BH₃⁷⁺ as an irregular cluster: a lower bound from the local energy of a combination of Slater functions

An electron moves around these fixed nuclei, with positions (x, y, z) in bohr:
  1: charge 5 at (0, 0, 0)
  2: charge 1 at (−0.05, −0.24, −0.1)
  3: charge 1 at (0.22, 0.01, −0.13)
  4: charge 1 at (−0.21, 0.07, −0.12)
E is the ground-state energy. In atomic units, without the constant repulsion between the nuclei, H = −∇²/2 + V, where V is the sum over the nuclei of −(charge)/(distance from the nucleus). Write Δ for ∇².
A variational calculation with many Gaussians gives E ≈ −22.664 (computed). The task is to prove a lower bound without a basis set.

Terms that are alike share a coefficient, and are written as sums:
  Σ is over all the nuclei
  Σ_A is over nucleus 1
  Σ_C is over nucleus 3
  Σ_K is over the pair (1, 2), 0.26 apart
  Σ_L is over the pair (1, 3), 0.26 apart
  Σ_M is over the pair (1, 4), 0.25 apart
  Σ_N is over the pair (2, 3), 0.37 apart
  Σ_O is over the pair (2, 4), 0.35 apart
Inside a sum, a is the electron's distance from the first nucleus and b from the second. So |∇a| = 1 and Δa = 2/a, and c = ∇a·∇b is the cosine of the angle between the directions to the two nuclei. Also r² = x² + y² + z².

For a positive function P, which may have cusps but no kink across a surface, the local energy of φ = P is
  W = Hφ/φ = V − ΔP/(2P).
For any state ψ, integration by parts gives ⟨ψ|H − W|ψ⟩ = ∫|∇ψ − ψ∇φ/φ|²/2 ≥ 0, so E ≥ inf W (Barta's inequality). If P is a linear combination of fixed functions, W ≥ a given bound is one linear constraint on the coefficients for each point, so the best bound comes from linear programs, and needs no integrals. Only a few constraints are active. Adding a multiple of f to P changes W at the rate ((V − W)f − Δf/2)/P. The sum of these rates, weighted by the active constraints' Lagrange multipliers, is the rate at which the best bound starts to change, so it gives the coefficient's sign. The exception is an f that outgrows P far away, as a negative coefficient would then make P negative. Limits are for ε → 0⁺. Where W diverges, the constraint is that its leading coefficient is not negative, and the rates are those of that coefficient. The rates use the printed coefficients. Multipliers and optimized values are only computed. The multipliers add up to 1, apart from those where W diverges, and negligible ones are left out. “Proved” means that P > 0 and W ≥ the bound were verified for all configurations by interval arithmetic on boxes, with 1/r as a coordinate far away, and with each pole bounded through its coefficient. Proved bounds are rounded down, and the gaps and their percentages come from the bounds and E as printed.

Far away, W tends to −k²/2 if P falls off as exp(−kr), so the bound can only approach E if k ≤ √(−2E) ≈ 6.73. Start with equal orbitals on all the nuclei, P = Σ(exp(−6.2a)). At a nucleus, W has a pole with coefficient 6.2/P minus the charge. For one nucleus of each kind:
  nucleus 1: P ≈ 1.608, coefficient −1.144
  nucleus 2: P ≈ 1.410, coefficient 3.397
  nucleus 3: P ≈ 1.374, coefficient 3.512
  nucleus 4: P ≈ 1.392, coefficient 3.454
A negative pole leaves W unbounded below, so this gives no bound.

Each new term comes from a scan of simple ones, with exponents and constants sized from the variational calculation. Every candidate in turn is added, with all the coefficients roughly optimized, and is set aside if that fails or makes them very large. One of the rest is picked by how close its bound comes to the computed E, with a penalty for a long formula. The other candidates shown are sampled afterwards, favouring those that gain, but leaving out any that beat it or nearly tie. Pairs of the candidates shown are tried too, though some may be skipped. A pair is kept only if it looks clearly better than those tried that include the term picked and have no tiny coefficient. The search also tries dropping a term that it added earlier. These tries are reported only when they are adopted.

Round 1. About 190 candidates are tried for a term βf, including these:
  f = Σ_L(a exp(−6.2b)), Δf = Σ_L((2/a − 12.4a/b + 38.44a − 12.4c) exp(−6.2b)). It outgrows P far away, so β ≥ 0.
  f = Σ_L((a² − b²) exp(−10a)), Δf = Σ_L((−60a + 20b²/a + 100a² − 100b² + 40bc) exp(−10a)).
  f = y exp(−10√(0.05 + r²)), Δf = (100r²y/(0.05 + r²) + 10r²y/((0.05 + r²)√(0.05 + r²)) − 50y/√(0.05 + r²)) exp(−10√(0.05 + r²)).
  f = Σ_A(exp(−6.2a)), Δf = Σ_A((38.44 − 12.4/a) exp(−6.2a)).
  f = Σ_L(b² exp(−6.2a)), Δf = Σ_L((6 − 12.4b²/a + 38.44b² − 24.8bc) exp(−6.2a)). It outgrows P far away, so β ≥ 0.
  f = Σ_M((b² − a²) exp(−10b)), Δf = Σ_M((20a²/b − 60b − 100a² + 40ac + 100b²) exp(−10b)).
  f = Σ_C(a² exp(−10a)), Δf = Σ_C((6 − 60a + 100a²) exp(−10a)).
With all the coefficients optimized again:
  f | best β | bound
  Σ_L(a exp(−6.2b)) | no bound
  Σ_L((a² − b²) exp(−10a)) | −8.2 | −58
  y exp(−10√(0.05 + r²)) | no bound
  Σ_A(exp(−6.2a)) | 9.2 | −27
  Σ_L(b² exp(−6.2a)) | 24 | −84
  Σ_M((b² − a²) exp(−10b)) | −72 | −117
  Σ_C(a² exp(−10a)) | no bound
Keep Σ_A(exp(−6.2a)), so that P = Σ(exp(−6.2a)) + β Σ_A(exp(−6.2a)).
With β = 9, E ≥ −27.4 is proved, which leaves a gap of 4.7 to the computed E.
At the optimum, the active constraint is:
  (1) (−0.04, −0.11, −0.12), 0.13 from nucleus 2: multiplier 1

Round 2. About 190 candidates are tried for a term γf, including these:
  f = z exp(−6.2√(0.05 + r²))/(0.05 + r²), Δf = (−31z/((0.05 + r²)√(0.05 + r²)) − 10z/(0.05 + r²)² + 38.44r²z/(0.05 + r²)² + 31r²z/((0.05 + r²)²√(0.05 + r²)) + 8r²z/(0.05 + r²)³) exp(−6.2√(0.05 + r²)).
  f = z exp(−10√(0.05 + r²)), Δf = (100r²z/(0.05 + r²) + 10r²z/((0.05 + r²)√(0.05 + r²)) − 50z/√(0.05 + r²)) exp(−10√(0.05 + r²)).
  f = Σ_L((a + b)² exp(−3.1a − 3.1b)), Δf = Σ_L((4(a + b)/a − 6.2(a + b)²/a + 4(a + b)/b − 6.2(a + b)²/b + 4(1 + c) − 24.8(1 + c)(a + b) + 19.22(1 + c)(a + b)²) exp(−3.1a − 3.1b)). It outgrows P far away, so γ ≥ 0.
  f = Σ_O(exp(−6.2a)/(0.5 + b)), Δf = Σ_O((−12.4/(a(0.5 + b)) + 38.44/(0.5 + b) − 2/(b(0.5 + b)²) + 12.4c/(0.5 + b)² + 2/(0.5 + b)³) exp(−6.2a)).
  f = Σ_M(exp(−6.2b)/(0.5 + a)), Δf = Σ_M((−12.4/(b(0.5 + a)) + 38.44/(0.5 + a) − 2/(a(0.5 + a)²) + 12.4c/(0.5 + a)² + 2/(0.5 + a)³) exp(−6.2b)).
  f = Σ_K(ab exp(−3.1a − 3.1b)), Δf = Σ_K((2a/b + 2b/a − 6.2a(2 + c) − 6.2b(2 + c) + 2c + 19.22ab(1 + c)) exp(−3.1a − 3.1b)). It outgrows P far away, so γ ≥ 0.
With all the coefficients optimized again:
  f | rate at (1) | best γ | bound
  z exp(−6.2√(0.05 + r²))/(0.05 + r²) | −3.5 | −0.64 | −25.96
  z exp(−10√(0.05 + r²)) | −0.080 | −24 | −26.02
  Σ_L((a + b)² exp(−3.1a − 3.1b)) | −0.21 | no gain (meaning under about 1% of what is left to gain)
  Σ_O(exp(−6.2a)/(0.5 + b)) | 2.6 | 0.20 | −26.95
  Σ_M(exp(−6.2b)/(0.5 + a)) | −0.59 | no gain
  Σ_K(ab exp(−3.1a − 3.1b)) | −0.058 | no gain
Keep z exp(−6.2√(0.05 + r²))/(0.05 + r²), so that P = Σ(exp(−6.2a)) + β Σ_A(exp(−6.2a)) + γz exp(−6.2√(0.05 + r²))/(0.05 + r²).
With γ = −0.6 and β = 9, E ≥ −26 is proved, which leaves a gap of 3.3.
At the optimum, the active constraint is:
  (1) (−0.05, −0.16, 0), 0.13 from nucleus 2: multiplier 1

Round 3. About 190 candidates are tried for a term δf, including these:
  f = Σ_O((b² − a²) exp(−10b)), Δf = Σ_O((20a²/b − 60b − 100a² + 40ac + 100b²) exp(−10b)).
  f = Σ_K((a − b) exp(−6.2a)), Δf = Σ_K((2/a − 12.4(a − b)/a − 2/b + 12.4(c − 1) + 38.44(a − b)) exp(−6.2a)).
  f = y² exp(−6.2√(0.05 + r²))/(0.05 + r²), Δf = (2/(0.05 + r²) − 43.4y²/((0.05 + r²)√(0.05 + r²)) − 14y²/(0.05 + r²)² + 38.44r²y²/(0.05 + r²)² + 31r²y²/((0.05 + r²)²√(0.05 + r²)) + 8r²y²/(0.05 + r²)³) exp(−6.2√(0.05 + r²)).
  f = Σ_K(exp(−6.2a)/(0.5 + b)), Δf = Σ_K((−12.4/(a(0.5 + b)) + 38.44/(0.5 + b) − 2/(b(0.5 + b)²) + 12.4c/(0.5 + b)² + 2/(0.5 + b)³) exp(−6.2a)).
  f = Σ_A(a exp(−10a)), Δf = Σ_A((2/a − 40 + 100a) exp(−10a)).
  f = exp(−6.2√(0.05 + r²)), Δf = (38.44r²/(0.05 + r²) + 6.2r²/((0.05 + r²)√(0.05 + r²)) − 18.6/√(0.05 + r²)) exp(−6.2√(0.05 + r²)).
  f = Σ_K(exp(−3.1a − 3.1b)), Δf = Σ_K((−6.2/a − 6.2/b + 19.22(1 + c)) exp(−3.1a − 3.1b)).
With all the coefficients optimized again:
  f | rate at (1) | best δ | bound
  Σ_O((b² − a²) exp(−10b)) | 0.043 | 2.3 | −25.9
  Σ_K((a − b) exp(−6.2a)) | 0.97 | 2.1 | −25.3
  y² exp(−6.2√(0.05 + r²))/(0.05 + r²) | 0.89 | 0.48 | −25.7
  Σ_K(exp(−6.2a)/(0.5 + b)) | 2.1 | 0.86 | −25.5
  Σ_A(a exp(−10a)) | 0.12 | 8.6 | −25.0
  exp(−6.2√(0.05 + r²)) | 0.19 | 6.0 | −25.2
  Σ_K(exp(−3.1a − 3.1b)) | 2.0 | 0.46 | −25.5
Keep Σ_A(a exp(−10a)), so that P = Σ(exp(−6.2a)) + β Σ_A(exp(−6.2a)) + γz exp(−6.2√(0.05 + r²))/(0.05 + r²) + δ Σ_A(a exp(−10a)).
With δ = 9, γ = −0.7 and β = 9.1, E ≥ −25.1 is proved, which leaves a gap of 2.4.
At the optimum, the active constraints are:
  (1) (−0.05, −0.17, 0), 0.12 from nucleus 2: multiplier 0.98
  (2) (−0.02, −0.06, 0.16), 0.17 from nucleus 1: multiplier 0.02
  (3) (ε, 0, 0), on nucleus 1: the coefficient of 1/ε in W, multiplier 1

Round 4. So far k = 6.2. Try other values in P = Σ(exp(−ka)) + β Σ_A(exp(−ka)) + γz exp(−k√(0.05 + r²))/(0.05 + r²) + δ Σ_A(a exp(−10a)), optimizing the coefficients for each:
  k = 4.8: −30.30
  k = 5.3: −26.90
  k = 5.8: −25.65
  k = 6.2: −25.00
  k = 6.3: −24.90
  k = 6.7: −25.60
Keep k = 6.3, so that P = Σ(exp(−6.3a)) + β Σ_A(exp(−6.3a)) + γz exp(−6.3√(0.05 + r²))/(0.05 + r²) + δ Σ_A(a exp(−10a)).
With δ = 9, γ = −0.6 and β = 8.3, E ≥ −25 is proved, which leaves a gap of 2.3.
At the optimum, the active constraints are:
  (1) (−0.07, −0.16, 0), 0.13 from nucleus 2: multiplier 1
  (2) (ε, 0, 0), on nucleus 1: the coefficient of 1/ε in W, multiplier 1

Round 5. About 190 candidates are tried for a term ηf, including these:
  f = Σ_N(exp(−6.3a − 3.15b)), Δf = Σ_N((−12.6/a − 6.3/b + 9.9225(5 + 4c)) exp(−6.3a − 3.15b)).
  f = Σ_M(exp(−3.15a − 6.3b)), Δf = Σ_M((−6.3/a − 12.6/b + 9.9225(5 + 4c)) exp(−3.15a − 6.3b)).
  f = Σ_A(a exp(−20a)), Δf = Σ_A((2/a − 80 + 400a) exp(−20a)).
  f = Σ_K((b² − a²) exp(−10b)), Δf = Σ_K((20a²/b − 60b − 100a² + 40ac + 100b²) exp(−10b)).
With all the coefficients optimized again:
  f | rates at (1), (2) | weighted sum | best η | bound
  Σ_N(exp(−6.3a − 3.15b)) | 0.44, −0.043 | 0.40 | 0.30 | −24.85
  Σ_M(exp(−3.15a − 6.3b)) | −0.30, −0.039 | −0.34 | −0.19 | −24.85
  Σ_A(a exp(−20a)) | −0.028, −0.10 | −0.13 | −12 | −24.22
  Σ_K((b² − a²) exp(−10b)) | 0.28, −0.0025 | 0.28 | 3.3 | −24.44
Keep Σ_A(a exp(−20a)), so that P = Σ(exp(−6.3a)) + β Σ_A(exp(−6.3a)) + γz exp(−6.3√(0.05 + r²))/(0.05 + r²) + δ Σ_A(a exp(−10a)) + η Σ_A(a exp(−20a)).
With η = −10, δ = 14, γ = −0.77 and β = 8.8, E ≥ −24.25 is proved, which leaves a gap of 1.6.

So far, P = Σ(exp(−6.3a)) + 8.8 Σ_A(exp(−6.3a)) − 0.77z exp(−6.3√(0.05 + r²))/(0.05 + r²) + 14 Σ_A(a exp(−10a)) − 10 Σ_A(a exp(−20a))
gives E ≥ −24.25. The gap is 7.0% of the binding energy, −E.

The search went further. Those steps are left out, as each gained little or was not proved, but they did lead to a better bound. The best one proved is E ≥ −24.03, which leaves a gap of 1.4, and comes from
  P = Σ(exp(−6.3a)) + 10.6 Σ_A(exp(−6.3a)) − 0.68z exp(−6.3√(0.05 + r²))/(0.05 + r²) + 12 Σ_A(a exp(−10a)) − 8 Σ_A(a exp(−20a)) + 3 Σ_K((a − b) exp(−6.3a)).